Bound states of a waveguide dead end with one lead

· ↑ · · · · ·
· A B · · C ·
· D E F G H I
· · · · J · ·
· K L M N O ·
P Q R S · · ·

A to S are unit squares. The arrow continues its row or column to infinity. With hard walls, bound the eigenvalues λₙ of −∇² below the continuum.

Bounds are rounded outwards (lower ones down, upper ones up). Gaps and binding energies come from the printed numbers.

The lead is 1 wide, so the continuum's edge is π² = 9.869604. Hersch's method gives each shared border its own number p, and adds p∫ψ² over that border to the energy on one side and −p∫ψ² on the other, which changes nothing in total. Each piece then separates into intervals with these Robin coefficients at their ends (∞ at walls), and λ₁ is at least the lowest piece's level. The table gives each interval's two coefficients and its ground state, with rounded constants and coordinates measured within the piece, and adds up the exact levels, each rounded down.

piece | x ends: ground state | y ends: ground state | level ≥
A | (∞, −0.37): sin(1.29x) | (0.25, 2.55): sin(1.29(1−y) + 0.47) | 1.66 + 1.67 = 3.33
B | (0.37, ∞): sin(1.78(1−x)) | (−0.93, ∞): sin(0.455(1−y)) | 3.15 + 0.20 = 3.35
C | (∞, ∞): sin(πx) | (−2.58, ∞): sinh(2.55(1−y)) | 9.86 − 6.50 = 3.36
D | (∞, −0.48): sin(1.19x) | (∞, −0.25): sin(1.39y) | 1.40 + 1.94 = 3.34
E | (0.48, −0.74): cosh(0.819x + 0.67) | (∞, 0.93): sin(2.01y) | −0.68 + 4.02 = 3.34
F | (0.74, −2.53): cosh(2.55x + 0.30) | (∞, ∞): sin(πy) | −6.49 + 9.86 = 3.37
G | (2.53, 1.58): cos(1.72x − 0.97) | (−0.86, ∞): sin(0.639(1−y)) | 2.95 + 0.40 = 3.35
H | (−1.58, 2.58): sinh(1.54(1−x) + 0.69) | (∞, 2.58): sin(2.39y) | −2.39 + 5.72 = 3.33
I | (−2.58, ∞): sinh(2.55(1−x)) | (∞, ∞): sin(πy) | −6.50 + 9.86 = 3.36
J | (∞, ∞): sin(πx) | (−2.54, 0.86): cosh(2.56(1−y) + 0.35) | 9.86 − 6.53 = 3.33
K | (∞, −0.49): sin(1.18x) | (−0.24, ∞): sin(1.40(1−y)) | 1.38 + 1.96 = 3.34
L | (0.49, 0.45): cos(0.933x − 0.48) | (0, ∞): cos(πy/2) | 0.87 + 2.46 = 3.33
M | (−0.45, 1.57): sin(0.547(1−x) + 0.34) | (0.31, ∞): sin(1.75(1−y)) | 0.29 + 3.05 = 3.34
N | (−1.57, 2.58): sinh(1.53(1−x) + 0.68) | (∞, 2.54): sin(2.39y) | −2.36 + 5.69 = 3.33
O | (−2.58, ∞): sinh(2.55(1−x)) | (∞, ∞): sin(πy) | −6.50 + 9.86 = 3.36
P | (∞, −2.58): sinh(2.55x) | (∞, ∞): sin(πy) | −6.50 + 9.86 = 3.36
Q | (2.58, −0.52): sin(0.649x + 0.25) | (∞, 0.24): sin(1.71y) | 0.42 + 2.92 = 3.34
R | (0.52, 0.42): cos(0.932x − 0.51) | (∞, 0): sin(πy/2) | 0.86 + 2.46 = 3.32
S | (−0.42, ∞): sin(1.25(1−x)) | (∞, −0.31): sin(1.34y) | 1.55 + 1.80 = 3.35

The lead at A, with p = −2.55, has π² − 2.55² ≥ 3.36. So λ₁ ≥ 3.32.

Cutting off a lead 1.5 widths down with a Robin wall of coefficient κ leaves a tail that costs at least its threshold minus κ². So λₙ is at least the smaller of that and the cut region's n-th level, which finite elements bound by Lehmann–Goerisch. The same functions, with tails that decay at the rate κ, give upper bounds. Binding is the edge minus the upper bound.

n | κ | lower | upper | binding/edge | gap/binding
1 | 2.536 | 3.43308 | 3.43310 | 65.2% | 0.00031%
2 | 2.316 | 4.50013 | 4.50017 | 54.4% | 0.00074%
3 | 1.924 | 6.16395 | 6.16405 | 37.5% | 0.0027%
4 | 1.62 | 7.24132 | 7.24173 | 26.6% | 0.016%
5 | 1.304 | 8.16803 | 8.16839 | 17.2% | 0.021%
6 | 0.8419 | 9.16035 | 9.16045 | 7.19% | 0.014%
7 | 0.4761 | 9.64260 | 9.64275 | 2.30% | 0.066%

Neumann cuts at the arrows' tails leave level 8 at or above 10.45, so exactly seven levels lie below the edge. The maps give the trial probabilities in percent (uncertified), with the sign of ψ, or ± where both signs matter.

n = 1, with under 1% in the lead:
 · <1 <1  ·  · <1  ·
 · <1 <1 <1 <1 <1 <1
 ·  ·  ·  · <1  ·  ·
 · 10 29 11 <1 <1  ·
<1 11 29 10  ·  ·  ·

n = 2, with 1% in the lead (rounding makes the sum 101%):
  · +27 +24   ·   ·  <1   ·
  · +21 +27  +1  <1  <1  <1
  ·   ·   ·   ·  <1   ·   ·
  ·  <1  <1  <1  <1  <1   ·
 <1  <1  <1  <1   ·   ·   ·

n = 3, with under 1% in the lead:
  ·  <1  <1   ·   ·  <1   ·
  ·  <1  <1  <1  <1  <1  <1
  ·   ·   ·   ·  +1   ·   ·
  · −16  ±7 +25  +6  <1   ·
 −1 −22  ±7 +15   ·   ·   ·

n = 4, with under 1% in the lead (rounding makes the sum 96%):
  ·  <1  <1   ·   ·  +5   ·
  ·  <1  <1  +4 +38 +33  +3
  ·   ·   ·   · +10   ·   ·
  ·  <1  <1  <1  +3  <1   ·
 <1  <1  <1  <1   ·   ·   ·

n = 5, with under 1% in the lead:
  ·  <1  <1   ·   ·  −2   ·
  ·  <1  <1  <1  −1  −9  −1
  ·   ·   ·   · +11   ·   ·
  ·  +2  −2  ±6 +49  +7   ·
 +1  +4  −3  −2   ·   ·   ·

n = 6, with 11% in the lead:
  · −20  ±3   ·   ·  −4   ·
  ·  ±1 +22 +15  +7 −12  −3
  ·   ·   ·   ·  +1   ·   ·
  ·  <1  <1  <1  −1  <1   ·
 <1  <1  <1  <1   ·   ·   ·

n = 7, with 16% in the lead:
  · +12  ±1   ·   ·  −6   ·
  ·  ±1  −8  ±4 +19 −17  −5
  ·   ·   ·   ·  +6   ·   ·
  ·  <1  <1  −1  −2  <1   ·
 <1  −1  +1  <1   ·   ·   ·